The dipole moment μ_z of HNGe from energy bounds alone

HNGe is linear, in the order H–N–Ge along z. It has N–H = 1.01 Å and N–Ge = 1.65 Å. Ĥ is the Coulomb Hamiltonian of 10 electrons (30 more are frozen) in 9 orbitals: 8σ² 9σ² 10σ² 4π⁴ of Hartree–Fock (RHF) in cc-pVDZ, and the 4 virtual combinations closest to the STO-3G space. Its rounded integrals define a finite-basis problem, not the continuum one. Energies are in mEh, with totals counted from E(RHF) = −2130.335 Eh. The Fock levels are 8σ −1055 (66% on N), 9σ −688 (49% on N), 10σ −421 (84% on Ge), 4π −376 (75% on N), 5π 177 (76% on Ge), 11σ 428 (51% on Ge) and 12σ 718. Percentages are uncertified weights of orbitals on atoms and, below, of vectors in excitations i → a of the RHF determinant (only the largest are listed).

ψ is the lowest of 1436 ¹A₁ states (in C₂v), and A is the dipole moment μ_z, Σqz over all charges q, about the centre of nuclear charge (in D). Operators are projected on these states. Enclose ⟨A⟩ in ψ from the concavity of the lowest energy of Ĥ + λA, using a sharp floor under the second level and these trial states, found anew at each λ in fixed orbitals: configuration interaction truncated by excitation rank. Bounds are rounded outwards. Widths are taken from the printed bounds; other table entries, intermediate steps and diagnostics use unrounded values.

As exceptions, the worked example's bounds on ⟨A⟩, its δ, each λ* and ratios quoted in the text come from the printed numbers. The Ritz bound U is rounded up, and Temple's L down.

Shell by shell, RHF gives −35.172 (frozen electrons) + 2×6.125 (8σ) + 2×5.285 (9σ) − 2×2.791 (10σ) + 4×4.668 (4π) ≈ 0.74. A's spectrum lies between A₋ = −42.2 and A₊ = 37.2. With ψ as a trial state, the lowest ¹A₁ level of Ĥ + λ(A − 0.7) obeys E₀(λ) ≤ E₀(0) + λ(⟨A⟩ − 0.7). So ⟨A⟩ is enclosed by a Ritz bound U ≥ E₀(0) and Temple's L = E − σ²/(β − E) ≤ E₀(±λ), where E and σ are a trial state's mean energy and spread. β is the second level (at λ = 0, 89% 4π → 5π) rounded down, and is proved by an untimed Cholesky factorization after lifting the lowest state. λ is in mEh per D.

CISDTQ5 (1163 functions) has U = −114.28. At λ = 5, L = −119.995 − 20.771²/(114 + 119.995) ≈ −121.84, so ⟨A⟩ ≥ 0.7 + (−121.84 + 114.28)/5 ≈ −0.9. At λ = −5, L = −112.704 − 18.301²/(135 + 112.704) ≈ −114.06, so ⟨A⟩ ≤ 0.7 + (−114.28 + 114.06)/5 ≈ 0.7.
λ | E | σ | β | L | ⟨A⟩
−20 | −133.14 | 17.3 | 142 | −134.23 | ≤ 1.7
−10 | −115.29 | 17.6 | 140 | −116.52 | ≤ 1.0
−5 | −112.70 | 18.3 | 135 | −114.06 | ≤ 0.7
−2 | −113.15 | 18.9 | 130 | −114.62 | ≤ 0.9
−1 | −113.63 | 19.1 | 128 | −115.15 | ≤ 1.6
0 | −114.28 | 19.3 | 126 | −115.84 | –
1 | −115.09 | 19.6 | 124 | −116.71 | ≥ −1.8
2 | −116.07 | 19.9 | 121 | −117.74 | ≥ −1.1
5 | −119.99 | 20.8 | 114 | −121.84 | ≥ −0.9
10 | −129.82 | 22.6 | 99 | −132.05 | ≥ −1.1
20 | −161.70 | 27.0 | 60 | −164.99 | ≥ −1.9

Summed over excited states, the uncertified curvature −E₀″(0) is χ = 2×2.80²/390 (67% 4π → 5π) + 2×4.86²/576 (56% 10σ → 11σ) + 2×2.82²/712 (26% 4π² → 5π²) + 2×1.96²/724 (40% 10σ 4π → 5π 11σ) + … ≈ 0.166. If the uncertainty δ = U − L(0) = 1.56 and χ stayed constant, ±λ would give a width of 2δ/λ + χλ, which is least, 1.4, at λ* = √(3.12/0.166) ≈ 4.3. Of the actual 1.6, rounding aside, about 56% comes from curvature, 41% from the errors of L and the rest from the error of U.

For each trial space, trying round λ in a range set by λ*, the excitation gap and A's spread, and with the width in units of 0.772, the distance from RHF's 0.739 to the uncertified true −0.033:
trial | dimension | ms each | δ | λ* | best λ tried | lower | upper | width
RHF | 1 | <0.1 | 1300 | 130 | ±20 | A₋ | A₊ | 100
CISD | 78 | 0.4 | 130 | 40 | 20, −50 | −9 | 8 | 22
CISDT | 298 | 3 | 70 | 29 | 50, −20 | −7 | 4 | 14
CISDTQ | 751 | 29 | 13 | 13 | ±10 | −2.2 | 2.2 | 5.7
CISDTQ5 | 1163 | 120 | 1.6 | 4.3 | ±5 | −0.9 | 0.7 | 2.1
CISDTQ56 | 1380 | 220 | 0.33 | 2.0 | ±2 | −0.37 | 0.30 | 0.87

From CISDTQ5 to CISDTQ56, δ shrinks 4.8-fold and the width 2.4-fold. The RHF value, 0.739, is first excluded by CISDTQ5, and CISDTQ56 proves that correlation in this space lowers ⟨A⟩ by 0.43 to 1.11 D. The sign of ⟨A⟩ is left open. Of the uncertified shift, −0.772, changes of occupation (chiefly 9σ −0.023, 10σ −0.034, 4π −0.122, 5π +0.144 and 11σ +0.027) supply −0.440. The other −0.332 is off-diagonal, A_pq times the density matrix, with its largest terms from 4π–5π (4×3.00×(−0.0503) ≈ −0.60) and 10σ–11σ (2×3.34×0.0484 ≈ 0.32).

Varying N–Ge, with new orbitals but λ kept near its best value above, CISDTQ56 gives:
N–Ge | RHF value | β − U | δ | λ | lower | upper
1.40 Å | −0.55 | 330 | 0.12 | ±1 | −1.17 | −0.81
1.65 Å | 0.74 | 240 | 0.33 | ±2 | −0.37 | 0.30
1.90 Å | 1.99 | 172 | 0.87 | ±2 | 0.1 | 1.5
2.20 Å | 3.15 | 119 | 2.3 | ±5 | 0.2 | 2.6
2.60 Å | 3.78 | 93 | 4.4 | ±5 | −0.5 | 3.4

So ⟨A⟩ has opposite signs at 1.40 Å and 1.90 Å.